An electron in a nanocrystal of cubic symmetry with 32 facets

In nm, the crystal is cut out by x + y + z ≤ 8 and 2x + y ≤ 12, with their images under every permutation and sign change of x, y and z. Bound the lowest eigenvalue λ of the continuum −∇² with hard walls, and the confinement energy 38.1λ/m meV for an effective mass of m = 0.2 electron masses.

Bounds are rounded outwards (lower ones down, upper ones up). Gaps, percentages and energies in meV come from the printed bounds.

facet | copies | corners | area | distance from (0, 0, 0) | copies×area/distance
x + y + z = 8 | 8 | (16/3, 4/3, 4/3), (4, 4, 0), (4/3, 16/3, 4/3), (0, 4, 4), (4/3, 4/3, 16/3), (4, 0, 4) | 16√3 | 8√3/3 | 48
2x + y = 12 | 24 | (16/3, 4/3, −4/3), (4, 4, 0), (16/3, 4/3, 4/3), (6, 0, 0) | 8√5/3 | 12√5/5 | 80/3

The volume is 1024/3 + 256 = 1792/3, and a ball of that volume has a lower level (Faber–Krahn), so λ ≥ 0.3615. A trial state that is constant on scaled copies of the surface gives λ ≤ π²Σ(area/distance)/(3×volume) ≈ π²×74.667/(3×597.33), at most 0.4113.

The section at height z or −z has the area S = 96 − 8z² for 0 ≤ z ≤ 4/3, 112 − 24z + z² for 4/3 ≤ z ≤ 4, 64 − 2z² for 4 ≤ z ≤ 16/3 and 576 − 192z + 16z² for 16/3 ≤ z ≤ 6. By Faber–Krahn in the plane it costs at least V = (2.4048255…)²π/S, so the lowest level of −f″ + Vf is a lower bound. With each slab's least V, integrate −f″ + Vf = 0.326f downwards from f(6) = 0:

down to z | largest S | V ≥ | −f′/f
5.6 | 2.560 | 7.09 | 3.34
5.2 | 9.920 | 1.83 | 1.74
4.8 | 17.92 | 1.01 | 1.20
4.4 | 25.28 | 0.718 | 0.920
4 | 32.00 | 0.567 | 0.745
3.6 | 38.56 | 0.471 | 0.619
3.2 | 45.44 | 0.399 | 0.520
2.8 | 52.64 | 0.345 | 0.437
2.4 | 60.16 | 0.302 | 0.364
2 | 68.00 | 0.267 | 0.297
1.6 | 76.16 | 0.238 | 0.233
1.2 | 84.48 | 0.215 | 0.173
0.8 | 90.88 | 0.199 | 0.114
0.4 | 94.72 | 0.191 | 0.057
0 | 96.00 | 0.189 | 0.0013

With no node and f still growing at the middle, λ ≥ 0.326. Among states even under x → −x, y → −y and z → −z, Liu's Crouzeix–Raviart bound (8148 faces) puts the first two levels above 0.360 and 1.01. Given the second, Lehmann–Goerisch turns each Ritz upper bound into a lower one, here with polynomials on 54 tetrahedra:

degree | functions | lower | upper | gap/upper | time
2 | 79 | 0.3743 | 0.3831 | 2.3% | 20 ms
3 | 258 | 0.37744 | 0.37775 | 0.082% | 30 ms
4 | 602 | 0.377546 | 0.377642 | 0.025% | 80 ms
6 | 2001 | 0.377586 | 0.377604 | 0.0048% | 0.5 s

With 0.377586 ≤ λ ≤ 0.377604, the energy is 71.9301 to 71.9336 meV, of which Faber–Krahn proves 96% and the slices 86%. The lowest level that is odd under x → −x lies in [0.76588, 0.76618], by the same method, so it is 73.966 to 74.028 meV higher.